Ten spin-½ electrons on Haldane's sphere at 2l = 10 with gate-screened repulsion in graphene's n = 1 level, total spin 3

N = 10 spin-½ electrons share the 11 orbitals of one Landau level on a sphere, a finite shell with l = 5. That is one flux quantum above the value 2l = N − 1 of the ferromagnetic ν = 1 state. With n_m the number of pairs of angular momentum 2l − m (spin triplets for odd m, singlets otherwise), and Haldane's pseudopotentials V_m as coefficients,
H = 0.4474 n₀ + 0.2628 n₁ + 0.1657 n₂ + 0.0917 n₃ + 0.064 n₄ + 0.0496 n₅ + 0.0412 n₆ + 0.036 n₇ + 0.0327 n₈ + 0.0308 n₉ + 0.0299 n₁₀.
These are the rounded values for 1/r − 1/√(r² + 4) (in units of e²/εℓ) in graphene's n = 1 level (equal parts of n = 0 and n = 1), with r the chord in magnetic lengths ℓ and radius √(9/2). There is no neutralizing background. Bound the lowest energy E with total spin S = 3.

Bounds are rounded outwards (lower ones down, upper ones up), and the certificate's constant down. Gaps come from the printed numbers, and the shares of the excess are rounded to sum to 100%.

The 11 numbers n_m ≥ 0 sum to 45, of which S(S + 1)/2 + 3N(N − 2)/8 = 36 are triplets. Spread evenly over the pair states they give 6.607, the mean energy of all 8,470 states with S = S_z = 3. The best S = 3 vector in 539 occupation states (70 ms) gives E ≤ 5.870. Gaps to the upper bound are given as shares of the 0.737 gained below that mean.

Minimizing ⟨H⟩ over mean n_m, under conditions that every state obeys, bounds E from below. The rank-k density multipole has the square G_k = 10 + 2 Σ R_k(m) n_m ≥ 0, where the 6j symbol in R_k(m) = 11(−1)^m{5 5 10−m; 5 5 k} makes it a polynomial in x = (10 − m)(11 − m)/60 − 1: R₁ = x, R₂ = (60 x² + x − 20)/39. The spin density gives G′_k = 30 + 2 (Σ_triplet − 3 Σ_singlet) R_k n_m ≥ 0.
With G₁ alone, the minimum 3.897 has n₂ = 0.2, n₃ = 36 and n₄ = 8.8, where R₁ ≈ 0.200, −0.067, −0.300 and G₁ = 0.
With G₁ and G₂ alone, the minimum 5.487 has n₁ ≈ 11.15, n₂ = 5/74, n₃ ≈ 24.85 and n₁₀ = 661/74, where R₂ ≈ −0.115, −0.446, −0.508, 1.000 and G₁ = G₂ = 0.
With G₁, …, G₃ alone, the minimum 5.672 has n₀ = 413/88, n₁ ≈ 2.20, n₃ ≈ 29.96, n₉ ≈ 3.84 and n₁₀ = 379/88, where R₃ ≈ 0.330, −0.462, 0.062, −0.800, −1.000 and G₁ = G₂ = G₃ = 0.
With G₁, …, G₅ alone, the minimum 5.673 has n₀ ≈ 4.57, n₁ ≈ 2.50, n₃ = 89/3, n₈ ≈ 0.582, n₉ ≈ 3.84 and n₁₀ = 127/33, where R₅ ≈ 0.058, −0.288, 0.038, 0.141, −0.500, −1.000 and G₁ = G₂ = G₃ = G₅ = 0.
Each row gives the bound, and the multipole that its minimum violates most (relative to its constant term), both from unrounded n_m.
conditions | E ≥ | gap | worst multipole | time
G_k, k ≤ 1 | 3.897 | 268% | G₂ = −33 | <1 ms
G_k, k ≤ 2 | 5.487 | 52% | G₇ = −27 | 1 ms
G_k, k ≤ 3 | 5.672 | 27% | G₇ = −21 | <1 ms
G_k, k ≤ 4 | 5.672 | 27% | G₇ = −21 | 1 ms
G_k, k ≤ 5 | 5.673 | 27% | G₇ = −19 | 1 ms
G_k, k ≤ 6 | 5.690 | 24% | G₇ = −18 | 2 ms
G_k, k ≤ 8 | 5.736 | 18% | G′₂ = −20 | 2 ms
all G_k, G′_k | 5.737 | 18% | all ≥ 0 | 5 ms
Onsager's choice, subtracting the potential's own multipole expansion, gives 5.734 (gap 18%).

A rounded certificate for the full linear program subtracts
0.11855 G₁ + 0.05985 G₂ + 0.01188 G₃ + 0.00331 G₅ + 0.00472 G₆ + 0.00281 G₇ + 0.0008 G₈ + 0.00005 G′₂ − 0.00015 (triplets − 36)
from H, leaving the constant −2.02610 and pair energies ≥ 0.17250. So E ≥ 45·0.17250 − 2.02610 ≥ 5.736. The best trial state's excess of 0.134 over that sits, by unrounded values, in G₁ (36%), G₂ (20%), G₆ (13%), G₇ (10%), G₃ (9%) and G₅ (7%), with the other 5% in smaller terms. The unrounded certificate, which isn't printed, proves the stronger 5.737.

For cubic O, O†O + OO† has no three-body part, so it constrains the n_m too. Its positivity for O = a†a†a† (T1: 25 blocks up to 4×4, 30 ms) gives 5.759 (gap 15%). Adding O = a†a†a (T2: 31 blocks up to 11×11, 90 ms) gives 5.800 (gap 9.5%). In all, 5.800 ≤ E ≤ 5.870, with the lower bound from the run with T2, whose own certificate isn't printed.

The mean n_m for m ≤ 9 at each optimum, and the structure factor from all the unrounded n_m (uncertified):
m | x | spread evenly | linear program | + T1, T2 | best trial
0 | 0.83 | 2.86 | 1.61 | 0.00 | 0.01
1 | 0.50 | 12.44 | 9.75 | 13.95 | 14.23
2 | 0.20 | 2.32 | 1.39 | 2.08 | 2.45
3 | −0.07 | 9.82 | 17.35 | 10.62 | 9.63
4 | −0.30 | 1.77 | 2.13 | 2.65 | 2.79
5 | −0.50 | 7.20 | 5.01 | 6.24 | 6.49
6 | −0.67 | 1.23 | 0 | 2.26 | 2.20
7 | −0.80 | 4.58 | 0.79 | 3.61 | 3.98
8 | −0.90 | 0.68 | 2.96 | 1.63 | 1.29
9 | −0.97 | 1.96 | 3.09 | 1.58 | 1.68
G_k/10 for k = 1, …, 10, linear program: 0, 0, 0, 2.06, 0, 0, 0, 0, 0.75, 0.89.
+ T1, T2: 0.00, 0.02, 0.10, 0.33, 0.25, 0.28, 0.36, 0.49, 0.62, 0.76.
Best trial: 0.04, 0.05, 0.11, 0.18, 0.27, 0.36, 0.45, 0.54, 0.60, 0.66.

The same conditions, spin by spin:
S | E ≥ | E ≤
0 | 5.828 | 5.839
1 | 5.823 | 5.844
2 | 5.813 | 5.854
3 | 5.800 | 5.870
4 | 5.787 | 5.896
5 | 5.779 | 5.939
No spin is excluded for the ground state. A Zeeman term −B S_z forces S = 5 when B > 0.152.